A parabolic quantum dot with Rashba coupling in a magnetic field

An electron in the continuum plane has H = ½π² + 2r² + 1.5(σ_xπ_y − σ_yπ_x), with π = p + 1.5(−y, x) for a field B = 3, Pauli matrices σ and ħ = m = e = 1. Enclose E, the lowest level with J = L_z + σ_z/2 = −1/2.

Bounds, including intermediate ones, are rounded outwards (lower ones down, upper ones up). Relative gaps and percentages come from the printed numbers.

The Fock–Darwin frequencies are Ω = √(4 + 2.25) = 2.5 and Ω ± B/2 = 4 and 1. With n₊ and n₋ circular quanta, L_z = n₊ − n₋ and the energy is 2.5 + 4n₊ + n₋. The coupling raises n₊ while turning ↑ to ↓, with the squared element (1.5·4)²(n₊ + 1)/2.5 = 14.4(n₊ + 1), and raises n₋ while turning ↓ to ↑, with 0.9(n₋ + 1). The sector is a chain with energies aᵢ and bonds bᵢ from i to i + 1:
i | n₊, n₋, spin | aᵢ | bᵢ²
0 | 0, 0, ↓ | 2.5 | 0.9
1 | 0, 1, ↑ | 3.5 | 14.4
2 | 1, 1, ↓ | 7.5 | 1.8
3 | 1, 2, ↑ | 8.5 | 28.8
4 | 2, 2, ↓ | 12.5 | 2.7
5 | 2, 3, ↑ | 13.5 | 43.2
6 | 3, 3, ↓ | 17.5 | 3.6
7 | 3, 4, ↑ | 18.5 | 57.6
8 | 4, 4, ↓ | 22.5 | 4.5
9 | 4, 5, ↑ | 23.5 | 72

Read as a gauge field, the coupling costs 2.25, and the diamagnetic inequality gives H ≥ 2 − 2.25 = −0.25. Completing a square on each mode instead leaves 2.5 − 3.6 for ↑ and 2.5 − 0.9 for ↓, so H ≥ −1.1.

Cutting the chain gives upper bounds. For lower bounds, Cauchy–Schwarz trades each bond b of the tail for shifts −w and −b²/w of its two sites. If the tail then stays above ε, there are at most as many levels below ε as negative pivots dᵢ = aᵢ − ε − bᵢ²/dᵢ₊₁.

Keep 4 sites, with w alternating between 2.9 and 0.28 from b₃ on. Site 4 becomes 12.5 − 0.28 − 28.8/2.9 ≥ 2.288, and site 5 becomes 13.5 − 2.9 − 2.7/0.28 ≥ 0.957. Every two sites these rise by 0.034 and 1.8. At ε = 0.736:
  d₃ = 7.764 − 2.9 ≈ 4.864
  d₂ = 6.764 − 1.8/4.864 ≈ 6.393934
  d₁ = 2.764 − 14.4/6.393934 ≈ 0.51187
  d₀ = 1.764 − 0.9/0.51187 ≈ 0.0057
With no negative pivots, E ≥ 0.736. The plain cut at ε = 0.767 has
  d₃ = 7.733
  d₂ = 6.733 − 1.8/7.733 ≈ 6.5002
  d₁ = 2.733 − 14.4/6.5002 ≈ 0.5177
  d₀ = 1.733 − 0.9/0.5177 ≈ −0.0055
With one negative pivot, E ≤ 0.767.

Keep 8 sites, with w alternating between 2.9 and 0.23 from b₇ on. Site 8 becomes 22.5 − 0.23 − 57.6/2.9 ≥ 2.40793103, and site 9 becomes 23.5 − 2.9 − 4.5/0.23 ≥ 1.03478260. Every two sites these rise by 0.034 and 1.1. At ε = 0.74284363:
  d₇ = 17.75715637 − 2.9 ≈ 14.857156
  d₆ = 16.75715637 − 3.6/14.857156 ≈ 16.5148489
  d₅ = 12.75715637 − 43.2/16.5148489 ≈ 10.14132862
  d₄ = 11.75715637 − 2.7/10.14132862 ≈ 11.490919065
  d₃ = 7.75715637 − 28.8/11.490919065 ≈ 5.2508294316
  d₂ = 6.75715637 − 1.8/5.2508294316 ≈ 6.4143533855
  d₁ = 2.75715637 − 14.4/6.4143533855 ≈ 0.5121911904
  d₀ = 1.75715637 − 0.9/0.5121911904 ≈ 0.000000025
With no negative pivots, E ≥ 0.74284363. The plain cut at ε = 0.74284413 has
  d₇ = 17.75715587
  d₆ = 16.75715587 − 3.6/17.757 ≈ 16.5544
  d₅ = 12.75715587 − 43.2/16.5544 ≈ 10.14758
  d₄ = 11.75715587 − 2.7/10.14758 ≈ 11.4910826
  d₃ = 7.75715587 − 28.8/11.4910826 ≈ 5.2508646
  d₂ = 6.75715587 − 1.8/5.2508646 ≈ 6.414355182
  d₁ = 2.75715587 − 14.4/6.414355182 ≈ 0.512191319
  d₀ = 1.75715587 − 0.9/0.512191319 ≈ −0.000000034
With one negative pivot, E ≤ 0.74284413.

In exact arithmetic, with gaps relative to the oscillator energy 2.5:
sites | first w | lower | upper | relative gap | seconds
1 | 2.3 | 0.1 | 2.6 | 1.0 | 0.02
2 | 2.9 | 0.2 | 2.0 | 0.72 | 0.04
3 | 0.37 | 0.735 | 0.814 | 0.032 | 0.04
4 | 2.9 | 0.736 | 0.767 | 0.012 | 0.04
5 | 0.28 | 0.74280 | 0.74362 | 3.3e-4 | 0.04
6 | 2.9 | 0.74282 | 0.74301 | 7.6e-5 | 0.04
8 | 2.9 | 0.74284363 | 0.74284413 | 2.0e-7 | 0.04
10 | 2.9 | 0.74284367921 | 0.74284367992 | 2.8e-10 | 0.05

The eigenstate's weights on sites 0 to 7 are about 0.1746, 0.5990, 0.2096, 0.0137, 0.0030, 7.8e-5, 1.2e-5 and 2.0e-7 (uncertified). They give ⟨σ_z⟩ ≈ 0.226. Second-order perturbation theory from site 0 gives 2.5 − 0.9/1 ≈ 1.600, which is above the best upper bound by 34% of 2.5.

The lowest level at six values of J:
J | without the coupling | lower | upper
3/2 | 6.5 | 2.71765 | 2.71766
1/2 | 2.5 | 0.15918 | 0.15919
−1/2 | 2.5 | 0.74284 | 0.74285
−3/2 | 3.5 | 1.43838 | 1.43839
−5/2 | 4.5 | 2.18542 | 2.18543
−7/2 | 5.5 | 2.96397 | 2.96398
Of these, J = 1/2 is the lowest.